The order of the low levels of Li₂He⁶⁺ (isosceles triangle with apex angle 30°, R = 1 bohr)

Two electrons move in the continuum around fixed nuclei: Li(1) and Li(2) are each a distance R from He, at an angle of 30°, where R = 1. In atomic units Ĥ = h₁ + h₂ + 1/r₁₂, with h = −∇²/2 − 3/r_Li(1) − 2/r_He − 3/r_Li(2). Energies omit the nuclear repulsion, 9/0.5176 + 2·6/1 ≈ 29.39. The point group is C2v, with Li(1) at (0, 0.26, −0.24), He at (0, 0, 0.72) and Li(2) at (0, −0.26, −0.24). Levels are numbered 1¹A₁, 2¹A₁, … in each sector. How much of their order can be proved?

Bounds are rounded outwards (lower ones down, upper ones up). Gaps come from the printed numbers.

The states of h below −1.48 are counted by the eigenvalues above 1 of its Birman–Schwinger kernel. Expanding that in 1950 Sturmians, with a bound on the rest, shows that eigenvalue number 31 is at most 0.959, so there are only 30: 13×a₁ + 7×b₂ + 7×b₁ + 3×a₂. Gaussian orbitals |i⟩ approximate those, and 4×a₁ + 2×b₂ + 2×b₁ + a₂ more allow for correlation. Bounds on their residuals prove h ≥ Σ eᵢ|i⟩⟨i| − 1.48(1 − P), where P projects on all 39. These are the main ones used below, with their radius about the centre of charge, their mean inverse distance from each kind of centre (which shows where they sit) and their e:

orbital | √⟨r²⟩ | ⟨1/r_Li(1)⟩ | ⟨1/r_He⟩ | e
1a₁ | 0.504 | 2.90 | 1.08 | −13.176
1b₂ | 0.739 | 2.18 | 0.96 | −7.532
2a₁ | 0.853 | 1.24 | 2.30 | −7.423
1b₁ | 0.948 | 1.30 | 0.94 | −5.809
3a₁ | 1.3 | 1.15 | 0.74 | −4.910
4a₁ | 1.3 | 0.98 | 1.15 | −3.942
2b₂ | 1.4 | 0.93 | 0.96 | −3.784
2b₁ | 1.5 | 0.80 | 0.88 | −3.458
5a₁ | 1.7 | 0.77 | 0.78 | −3.320

Without repulsion a configuration has its bare energy, the sum of its e. A state with an electron outside P is only known to lie above −13.176 − 1.48 = −14.656, a ceiling on every bound from these orbitals. Bazley's projection restores part of the repulsion: by Cauchy–Schwarz, 1/r₁₂ is at least the operator that is (Q r₁₂ Q)⁻¹ on a set Q of configurations and 0 elsewhere, so that replacement lowers every level. Here Q holds all 1521 products, and the true Ĥ in the same space gives upper bounds (36 s). Each gap is relative to the level's distance below the one-electron ion at −13.168.

level | leading configuration (uncertified) | its bare energy | lower | upper | gap
1¹A₁ | (1a₁)² 99% | −13.176 − 13.176 = −26.352 | −24.375 | −24.211 | 1.5%
1³A₁ | 1a₁ 2a₁ over 99% | −13.176 − 7.423 = −20.599 | −19.561 | −19.533 | 0.44%
1³B₂ | 1a₁ 1b₂ over 99% | −13.176 − 7.532 = −20.708 | −19.448 | −19.407 | 0.66%
2¹A₁ | 1a₁ 2a₁ 98% | −13.176 − 7.423 = −20.599 | −19.371 | −19.290 | 1.3%
1¹B₂ | 1a₁ 1b₂ 97% | −13.176 − 7.532 = −20.708 | −18.929 | −18.769 | 2.9%
1³B₁ | 1a₁ 1b₁ 99% | −13.176 − 5.809 = −18.985 | −17.900 | −17.871 | 0.62%
1¹B₁ | 1a₁ 1b₁ 97% | −13.176 − 5.809 = −18.985 | −17.729 | −17.661 | 1.5%
2³A₁ | 1a₁ 3a₁ 98% | −13.176 − 4.910 = −18.086 | −17.175 | −17.150 | 0.63%
3¹A₁ | 1a₁ 3a₁ 95% | −13.176 − 4.910 = −18.086 | −17.044 | −16.977 | 1.8%
3³A₁ | 1a₁ 4a₁ 97% | −13.176 − 3.942 = −17.118 | −16.271 | −16.230 | 1.3%
4¹A₁ | 1a₁ 4a₁ 93% | −13.176 − 3.942 = −17.118 | −16.230 | −16.163 | 2.2%
2³B₂ | 1a₁ 2b₂ 97% | −13.176 − 3.784 = −16.960 | −16.198 | −16.162 | 1.2%
2¹B₂ | 1a₁ 2b₂ 94% | −13.176 − 3.784 = −16.960 | −16.148 | −16.087 | 2.1%
2³B₁ | 1a₁ 2b₁ 97% | −13.176 − 3.458 = −16.634 | −15.903 | −15.869 | 1.3%
2¹B₁ | 1a₁ 2b₁ 96% | −13.176 − 3.458 = −16.634 | −15.885 | −15.843 | 1.6%
4³A₁ | 1a₁ 5a₁ 63% | −13.176 − 3.320 = −16.496 | −15.869 | −15.838 | 1.2%
5¹A₁ | 1a₁ 5a₁ 65% | −13.176 − 3.320 = −16.496 | −15.840 | −15.784 | 2.1%

The same calculation puts every other level at −15.740 or above, so exactly 9·1 + 8·3 = 33 states lie lower, counting each level's spin and spatial degeneracy. The proved order is 1¹A₁ < 1³A₁ < 1³B₂ < 2¹A₁ < 1¹B₂ < 1³B₁ < 1¹B₁ < 2³A₁ < 3¹A₁ < {3³A₁, 4¹A₁, 2³B₂} < 2¹B₂ < {2³B₁, 2¹B₁, 4³A₁, 5¹A₁}, with chains of overlapping enclosures in braces. Within braces, 3³A₁ lies below 2³B₂; 2³B₁ and 2¹B₁ lie below 5¹A₁. Repulsion puts 2¹A₁ below 1¹B₂, although 1a₁ 2a₁ starts 0.109 above 1a₁ 1b₂.

Separate Temple–Lehmann bounds with correlated Gaussians narrow 1¹A₁ to [−24.2207806, −24.2207703], 1³A₁ to [−19.535350, −19.535233] and 1³B₂ to [−19.4099613, −19.4098922].

Where one configuration makes up at least half of both a triplet and a singlet of the same symmetry, the best of these enclosures test Hund's rule. The means are those of the pure configuration in each spin:

configuration | levels | ⟨r₁₂⟩ | ⟨1/r₁₂⟩ | singlet − triplet | lower level
1a₁ 2a₁ | 1³A₁, 2¹A₁ | 1.06, 0.952 | 1.08, 1.36 | [0.164233, 0.245350] | triplet
1a₁ 1b₂ | 1³B₂, 1¹B₂ | 0.886, 0.663 | 1.32, 2.08 | [0.4808922, 0.6409613] | triplet
1a₁ 1b₁ | 1³B₁, 1¹B₁ | 1.03, 0.920 | 1.14, 1.42 | [0.142, 0.239] | triplet
1a₁ 3a₁ | 2³A₁, 3¹A₁ | 1.23, 1.18 | 0.961, 1.18 | [0.106, 0.198] | triplet
1a₁ 4a₁ | 3³A₁, 4¹A₁ | 1.31, 1.29 | 0.909, 1.01 | [0.000, 0.108] | undecided
1a₁ 2b₂ | 2³B₂, 2¹B₂ | 1.46, 1.45 | 0.819, 0.908 | [0.014, 0.111] | triplet
1a₁ 2b₁ | 2³B₁, 2¹B₁ | 1.50, 1.49 | 0.786, 0.823 | [−0.016, 0.060] | undecided
1a₁ 5a₁ | 4³A₁, 5¹A₁ | 1.67, 1.66 | 0.728, 0.775 | [−0.002, 0.085] | undecided